Is there a gap in a qutrit chain with the move 11 ↔ 20?

Each site of an infinite chain has the states |0⟩, |1⟩, |2⟩, and H = Σhᵢ, where hᵢ acts on 2 consecutive sites as P₁ + P₂, with orthogonal projectors on
P₁: |11⟩ − 3|20⟩
P₂: the span of |01⟩, |02⟩, |22⟩
Bound Δ, the infimum of the positive spectrum over all finite defects and domain walls between zero-energy states.

All bounds are rounded outwards (lower ones down, upper ones up). The percentage width comes from the printed bounds, as does the percentage after “at least”, which is rounded down.

The moves conserve the count N(1) + 2N(2). Up to period 3, the repeating patterns on which no term acts are 0 and 12.

Upper bounds. H maps a finite defect in such patterns only to other shapes and positions of it, and any positive level among these is at least Δ. A search of thousands of defects for low levels gave these examples:
- …000 22 000… and …000 211 000… form a closed class, which stays in place. On it 10H = [[29,−3], [−3,11]]. Here the lowest level is (20 − 3√10)/10 ≤ 1.052.
- …000 1 000… cannot move. On it H = 1.
- …1212 2 000… and …2121 1 000… form a closed class, which stays in place. On it 10H = [[19,−3], [−3,1]]. Here the lowest level is (10 − 3√10)/10 ≤ 0.0513168.

On 3 sites, h₁+h₂ splits the strings on which it acts into connected classes:
001 (and 8 more with this spectrum): 1
011 020: [[11,−3], [−3,19]]/10, eigenvalues 1, 2
022 (and 1 more with this spectrum): 2
110 200: [[1,−3], [−3,9]]/10, eigenvalues 0, 1
111 120 201: [[2,−3,−3], [−3,9,0], [−3,0,19]]/10, characteristic polynomial (x − 1)(100x² − 200x + 9), eigenvalues (10 − √91)/10, 1, (10 + √91)/10
112 202 (and 1 more with this spectrum): [[1,−3], [−3,19]]/10, characteristic polynomial 10x² − 20x + 1, eigenvalues (10 − 3√10)/10, (10 + 3√10)/10

Lower bounds. Let εₘ be the least nonzero level of m consecutive terms with open ends. Terms more than 1 apart commute, so their products are ≥ 0, and ‖h‖ ≤ 1. Squaring the block and adding its translates, as Knabe did, then gives Δ ≥ (mεₘ − 1)/(m − 1), which no length below makes positive. More flexibly, a semidefinite program makes Σᵢⱼhᵢhⱼ/(m − |i − j|) − γΣhᵢ/m + Y⊗1 − 1⊗Y ≥ 0 on the block, where Y acts on the excited states of m − 1 terms, within each class of strings that they connect. Over all translates Y cancels and only distant products are missing, so H² ≥ γH and Δ ≥ γ.
m | largest matrix | εₘ ≥ | in the class of | unknowns in Y | γ | seconds
2 | 3 | 0.0460 | 111 | 4 | fails (≈ −0.35) | 0.02
3 | 5 | 0.0460 | 1110 | 27 | 0.0513166 | 0.2
4 | 8 | 0.0460 | 11100 | – | not run | 0.05
5 | 13 | 0.0460 | 111000 | – | not run | 0.2
6 | 21 | 0.0460 | 1110000 | – | not run | 0.4

What mattered at m = 3. Each version of that inequality is limited by a worst block state (uncertified), whose products at distance 0, 1, … add up to about the best γ, in units of its energy. With Y = 0 it has 50, 50, ≈0% of its energy on successive terms, whereas Y forces equal shares.
version | % of its energy in the leading parts of h | products by distance | γ
Y = 0 | P₁: 51, P₂: 49 | 1.000, −1.431, ≈0 | none
no products beyond distance 1 | P₁: 50, P₂: 50 | 1.000, −1.345 | none
full | P₁: 50, P₂: 50 | 1.0000, −0.9487, ≈0 | 0.0513166

So 0.0513166 ≤ Δ ≤ 0.0513168, a width of under 0.001% of the upper bound. The level ε₆ ≤ 0.0461, with 50, 50, ≈0, ≈0, ≈0, ≈0% of its energy on successive terms, lies at least 10% below Δ: the ends put it inside the bulk gap.